Moment hierarchy for the mixed-spin (1/2, 3/2) Heisenberg model on a 1/3-depleted face-centred cubic lattice, J = (1, 1, 1, 1)

Spins 1/2 (A sites) and 3/2 (B sites) sit on an infinite face-centred cubic lattice with 1/3 of its sites removed. Its 3D cell has four sites (A1, A2, B1, B2), and B2(0,1,0) is B2 shifted by (0,1,0) cells. Each cell's 14 bonds form four symmetry classes:
class 1, J₁ = 1: A1–B2, A1–B2(0,1,0), A2–B1, A2–B1(0,−1,0) (making chains)
class 2, J₂ = 1: A1–A2, A1–A2(1,0,0), A1–A2(0,1,0), A1–A2(1,1,0) (making sheets)
class 3, J₃ = 1: A1–B1, A1–B1(1,0,0), A2–B2, A2–B2(−1,0,0) (making chains)
class 4, J₄ = 1: B1–B2(0,0,−1), B1–B2(−1,0,−1) (making chains)
H = Σ J Sᵢ·Sⱼ counts each bond once, with ħ = 1. Bound the ground-state energy per site, e.

Bounds and proved ranges are rounded outwards (lower ends down, upper ends up). Gaps and percentages come from the printed numbers.

Let c₁, c₂, c₃, c₄ be the means of ⟨S·S⟩ over each class. Then e = c₁ + c₂ + c₃ + 0.5 c₄. Adding angular momenta shows 2c₁ + 2c₃ + 2c₄ ≥ −9 on a six-arm star (B1, A1, A2, A1(−1,0,0), A2(0,1,0), B2(0,0,−1), B2(−1,0,−1)) and 2c₁ + 4c₂ + 2c₃ ≥ −7/2 on a square pyramid (B1, A1, A1(−1,0,0), A2, A2(0,1,0)). Multiplying by 0.25 and 0.25 and summing gives e ≥ −3.1250.

Any state bounds e from above. These repeat a unit along the given cell vectors, perhaps with commuting or disjoint gates on top, so that interval arithmetic can evaluate them on the infinite lattice.
optimized unit | repeated by | e ≤
eight unentangled spins | (1,0,0) (0,1,2) (0,1,0) | −2.375 + 10⁻⁶
eight spins with 28 commuting gates exp(−iθSᶻSᶻ), one a bond, in local axes | (1,0,0) (0,1,2) (0,1,0) | −2.6496
two 8-site clusters | (1,1,0) (1,−1,0) (0,1,2) | −2.5457
two 8-site clusters joined by two 4-site and two 2-site gates | (1,1,0) (1,−1,0) (0,1,2) | −2.5991

The matrix ⟨P†Q⟩ over any list of operators is positive semidefinite in every state. A ground state averaged over symmetries keeps its energy, so entries can be equated under translations and 8 point operations, and many vanish or coincide by spin symmetries and time reversal. Optimizing over the remaining entries, or moments, is a semidefinite program, whose dual certificate is verified in interval arithmetic. Lists are centred on A1 and B1, with 1 included, and reach is the sum of an operator's sites' distances from the centre, in bonds. For example, with A1, B2, A2 as sites 0 to 2, the matrix's real part, summed over components, includes
P \ Q | S₀ | S₁ | S₂ | iS₀×S₁ | iS₀×S₂
S₀ | 3/4 | c₁ | c₂ | −c₁ | −c₂
S₁ | c₁ | 15/4 | c₃ | c₁ | 0
S₂ | c₂ | c₃ | 3/4 | 0 | c₂
iS₀×S₁ | −c₁ | c₁ | 0 | 15/8 − (1/2)c₁ | (1/2)c₃
iS₀×S₂ | −c₂ | 0 | c₂ | (1/2)c₃ | 3/8 − (1/2)c₂

rung | operators added (how many at each centre) | moments | e ≥ | relative gap to −2.6496 | uncertified c₁, c₂, c₃, c₄ | seconds
1 | Sᵢ to reach 1 (9+7) | 15 | −4.4792 | 69% | −1.68, 0.75, −1.68, −3.75 | <0.1
2 | Sᵢ to reach 2 (32+30) | 75 | −4.4792 | 69% | −1.68, 0.75, −1.68, −3.75 | <0.1
3 | Sᵢ·Sⱼ on bonds to reach 3 (48+40) | 277 | −3.6981 | 40% | −1.02, 0.22, −1.02, −3.75 | 0.2
4 | Sᵢ×Sⱼ on bonds to reach 2 (16+10) | 315 | −2.8629 | 8.1% | −0.86, 0.21, −0.87, −2.69 | 0.2
5 | rank-2 SᵢSⱼ on bonds to reach 2 (16+10) | 315 | −2.8629 | 8.1% | −0.86, 0.21, −0.87, −2.69 | 0.2
6 | products of spins two steps apart to reach 2 (129+102) | 1291 | −2.7902 | 5.3% | −0.83, 0.22, −0.85, −2.64 | 2
7 | three-spin products to reach 2 (112+60) | 1342 | −2.7822 | 5.0% | −0.83, 0.22, −0.85, −2.64 | 3
8 | Sᵢ to reach 3 (88+82); Sᵢ·Sⱼ on bonds to reach 4 (68+68); Sᵢ×Sⱼ on bonds to reach 4 (68+68); rank-2 SᵢSⱼ on bonds to reach 4 (68+68) | 4382 | −2.7438 | 3.6% | −0.82, 0.22, −0.85, −2.60 | 30
Rank 2 is the symmetric traceless part of the tensor product, and pairs two steps apart get all three products. Three-spin products live on connected triples, as Sᵢ(Sⱼ·Sₖ) and Sᵢ·(Sⱼ×Sₖ). The levels of a two-arm star require 2c₃ ≥ −2, but rungs 1, 2 and 3 have −3.36, −3.36 and −2.04. Rung 4 has −1.74.

Starting from rung 7's −2.7822, each group of operators is either dropped or extended by one shell, and the extensions' gains were used to choose rung 8:
operators | e ≥ if dropped | next reach (how many) | moments | e ≥ if extended
Sᵢ | −2.8320 | 3 (88+82) | 2828 | −2.7527
Sᵢ·Sⱼ on bonds | −2.7871 | 4 (68+68) | 1725 | −2.7819
Sᵢ×Sⱼ on bonds | −2.7955 | 3 (48+40) | 2103 | −2.7569
rank-2 SᵢSⱼ on bonds | −2.7822 | 3 (48+40) | 2103 | −2.7822
products of spins two steps apart | −2.8391 | not run | – | –
three-spin products | −2.7902 | not run | – | –
Dropping products of spins two steps apart costs most, 0.0569 or 43% of that rung's gap. Of the extensions that were run, that of Sᵢ gains most, 0.0295 or 22% of that rung's gap. Adding Sᵢ·Sⱼ on bonds gained 0.7811 at first, but only 0.0049 of that is lost by dropping them now.

Rung 8 raises the −3.1250 worked out above to −2.7438, with a separate certificate that isn't printed. So −2.7438 ≤ e ≤ −2.6496, which is 0.2746 to 0.3688 below the unentangled state's −2.375. Minimizing and maximizing a mean under rung 7 and e ≤ −2.6496 bounds it too.
symmetry-averaged mean | rung 8, uncertified | best trial state | proved range
c₁ | −0.819 | −0.820 | −0.978 to −0.471
c₂ | 0.221 | 0.234 | ≥ −0.016
c₃ | −0.846 | −0.820 | not run
c₄ | −2.599 | −2.488 | −2.812 to −2.275
S·S on A1–A1(1,0,0) (2 steps) | 0.220 | not run | ≥ 0.009
S·S on A1–A1(0,1,0) (2 steps) | 0.210 | not run | ≥ −0.085
S·S on A1–B2(0,1,−1) (3 steps) | 0.615 | not run | ≥ −0.415
S·S on A1–A1(0,0,1) (3 steps) | −0.220 | not run | not run
S·S on A1–A2(0,1,−1) (4 steps) | −0.200 | not run | not run

At other values of J₄, rung 7 and a state with commuting gates, its repeating unit and angles chosen afresh for each row, give these bounds, beside the rung's uncertified means:
J₄ | e ≥ | e ≤ | relative gap | c₁ | c₂ | c₃ | c₄ | S·S on A1–A1(1,0,0)
0.25 | −1.8135 | −1.7486 | 3.7% | −0.85 | 0.21 | −0.86 | −2.49 | 0.20
0.5 | −2.1303 | −2.0395 | 4.5% | −0.85 | 0.21 | −0.86 | −2.57 | 0.21
0.75 | −2.4540 | −2.3412 | 4.8% | −0.84 | 0.22 | −0.85 | −2.61 | 0.22
1.25 | −3.1135 | −2.9626 | 5.1% | −0.82 | 0.22 | −0.85 | −2.66 | 0.22
1.5 | −3.4474 | −3.2788 | 5.1% | −0.82 | 0.22 | −0.84 | −2.68 | 0.23
2 | −4.1212 | −3.9181 | 5.2% | −0.80 | 0.23 | −0.83 | −2.71 | 0.23